The equation of state of the extended Hubbard model on a chain with triangles, four-rings and five sites per cell

Spin-½ electrons move on an infinite one-dimensional lattice with sites A, B, C, D and E in each cell. Each cell's bonds, with the far end's cell offset in brackets, are of four types:
  α: A–B, A–C, B–E, C–E
  β: A–D, D–E(1)
  γ: D–E, D–A(1)
  δ: A–E(1)
Coordination numbers are 5 for A and E, 2 for B and C, and 4 for D.

  H = Σ_bonds [−t T_ij + V n_i n_j] + Σ_sites U d_i,

with T_ij = Σ_σ (c†_iσ c_jσ + h.c.), n_i = n_i↑ + n_i↓ and d_i = n_i↑ n_i↓. Here t = 1, V = 3 and U = 12. Let e(n) be the ground-state energy per site at n electrons per site. What do bounds on it prove about the chemical potential, the charge gap at n = 8/5 and phase separation?

Bounds are rounded outwards (lower ones down, upper ones up), and the lines' intercepts down; a tiny safety margin can shift even round values. Percentages come from the printed numbers.

Lower bounds come from Anderson's argument. In a symmetry-averaged state equivalent terms have equal means, so one cell of H − μ Σ n_i has the same mean as any cluster operator h with the same total coefficient for each type of term. That mean is at least the lowest level of h over all particle numbers, or the sum of these if several clusters share h. The equivalent sites are A ~ E and B ~ C. The coefficients are optimized on the sites A0 B0 D0 E0 (I) and A0 B0 D0 E1 (II), and then on A0 D0 A1 B1 C1 D1 E1 E2, there with T_ij and S_i·S_j allowed on further pairs (S_i the spin at i), in 4 s a point. Sites are named by position, so B1 is site B of cell 1. Upper bounds are from matrix-product states of bond dimension up to 56. The gap between the two is given relative to the energy that the upper bound gains over uncorrelated sites, filled at random so as to minimize just the on-site terms.

At n = 8/5, with sites numbered from 1 as listed, the coefficients on four sites, at μ = 36.24, round to
  h on I = −3.21 T_12 − 0.79 T_24 − 2 T_34 + 2.29 d_1 + 3.4 d_4 + 6.99 d_2 + 11.69 d_3 − 10.74 n_1 n_2 + 22.51 n_2 n_4 + 10.62 n_1 n_3 + 6 n_3 n_4 + 0.04 n_1 − 57.32 n_4 − 55.12 n_2 − 40.48 n_3.
  h on II = −T_13 − T_34 − T_14 + 9.25 d_1 + 9.06 d_4 + 17.01 d_2 + 0.31 d_3 + 0.23 n_1 n_2 − 2.27 n_1 n_3 − 2.35 n_3 n_4 + 3 n_1 n_4 − 7.96 n_1 − 7.24 n_4 − 17.36 n_2 + 4.24 n_3.
With 0, 1, 2, … electrons the lowest levels are about 0.00, −57.80, −111.71, −144.37, −173.28, −173.717, −173.717, −173.724, −167.83 on I; 0.00, −17.36, −26.03, −30.42, −30.63, −30.736, −30.740, −30.736, −26.57 on II. The proved minima give e ≥ [−173.7236 − 30.7396 + 36.24 × 8]/5 ≥ 17.091. A separate certificate, not shown, has less rounded coefficients, and its own minima over all particle numbers give 17.092.

The table's other lower bounds, including all those on 8 sites, come from separate certificates that are not shown. Unless stated otherwise, what follows uses the better lower bound in each row. Each certificate holds at every density, as a line of slope μ below e(n).
n | lower bound, 4 sites | lower bound, 8 sites | upper bound | uncorrelated sites | gap | the better bound's line
1/5 | −0.801 | −0.630 | −0.554 | 0.216 | 9.9% | −0.269 − 1.809n
2/5 | −0.880 | −0.549 | −0.510 | 0.864 | 2.8% | −1.201 + 1.63n
4/5 | 1.118 | 1.629 | 1.686 | 3.456 | 3.2% | −8.028 + 12.071n
1 | 3.652 | 4.209 | 4.262 | 5.400 | 4.7% | −9.008 + 13.217n
6/5 | 6.528 | 6.860 | 6.866 | 10.176 | 0.18% | −9.062 + 13.268n
8/5 | 17.092 | 17.197 | 17.221 | 21.024 | 0.63% | −36.25 + 33.404n
9/5 | 24.912 | 24.937 | 24.962 | 27.096 | 1.2% | −52.598 + 43.075n
Exactly, e(0) = 0 and e(2) = 33.6.

Since e is convex, its slopes on either side of n lie between those of any chords to a lower and a higher density. The best chords give:
  n = 1/5: μ ≥ (−0.630 − 0)/0.2 ≥ −3.15 and μ ≤ (−0.510 + 0.630)/0.2 ≤ 0.60
  n = 2/5: μ ≥ (−0.549 + 0.554)/0.2 ≥ 0.02 and μ ≤ (1.686 + 0.549)/0.4 ≤ 5.59
  n = 4/5: μ ≥ (1.629 + 0.510)/0.4 ≥ 5.34 and μ ≤ (6.866 − 1.629)/0.4 ≤ 13.10
  n = 1: μ ≥ (4.209 − 1.686)/0.2 ≥ 12.61 and μ ≤ (6.866 − 4.209)/0.2 ≤ 13.29
  n = 6/5: μ ≥ (6.860 − 4.262)/0.2 ≥ 12.99 and μ ≤ (17.221 − 6.860)/0.4 ≤ 25.91
  n = 8/5: μ ≥ (17.197 − 6.866)/0.4 ≥ 25.82 and μ ≤ (24.962 − 17.197)/0.2 ≤ 38.83
  n = 9/5: μ ≥ (24.937 − 17.221)/0.2 ≥ 38.58 and μ ≤ (33.6 − 24.937)/0.2 ≤ 43.32
The charge gap at n = 8/5, the jump of the slope, is at most 38.83 − 25.82 = 13.01. Chords cannot show that it is positive.

If two densities coexist, e is linear between them. That rules out these pairs, and any that enclose them:
  0 and 2/5: mixed with weights 1/2 and 1/2, they have energy at least −0.275, but e(1/5) ≤ −0.554;
  1/5 and 4/5: mixed with weights 2/3 and 1/3, they have energy at least 0.123, but e(2/5) ≤ −0.510;
  2/5 and 1: mixed with weights 1/3 and 2/3, they have energy at least 2.623, but e(4/5) ≤ 1.686;
  1 and 8/5: mixed with weights 2/3 and 1/3, they have energy at least 8.538, but e(6/5) ≤ 6.866;
  6/5 and 9/5: mixed with weights 1/3 and 2/3, they have energy at least 18.911, but e(8/5) ≤ 17.221;
  8/5 and 2: mixed with weights 1/2 and 1/2, they have energy at least 25.398, but e(9/5) ≤ 24.962.

At a given μ the density minimizes e − μn. A line a + sn and a trial value Φ of e − μn then require a + (s − μ)n ≤ Φ.
  At μ = 7 the state with n = 4/5 reaches −3.914, so n ≥ (−3.914 + 1.201)/(1.63 − 7) ≥ 0.50 and n ≤ (−3.914 + 8.028)/(12.071 − 7) ≤ 0.82.
  At μ = 16 the state with n = 6/5 reaches −12.334, so n ≥ (−12.334 + 9.062)/(13.268 − 16) ≥ 1.19 and n ≤ (−12.334 + 36.250)/(33.404 − 16) ≤ 1.38.
  At μ = 25 the state with n = 6/5 reaches −23.134, so n ≥ (−23.134 + 9.062)/(13.268 − 25) ≥ 1.19 and n ≤ (−23.134 + 36.250)/(33.404 − 25) ≤ 1.57.
  At μ = 34 the state with n = 8/5 reaches −37.179, so n ≥ (−37.179 + 36.250)/(33.404 − 34) ≥ 1.55 and n ≤ (−37.179 + 52.598)/(43.075 − 34) ≤ 1.70.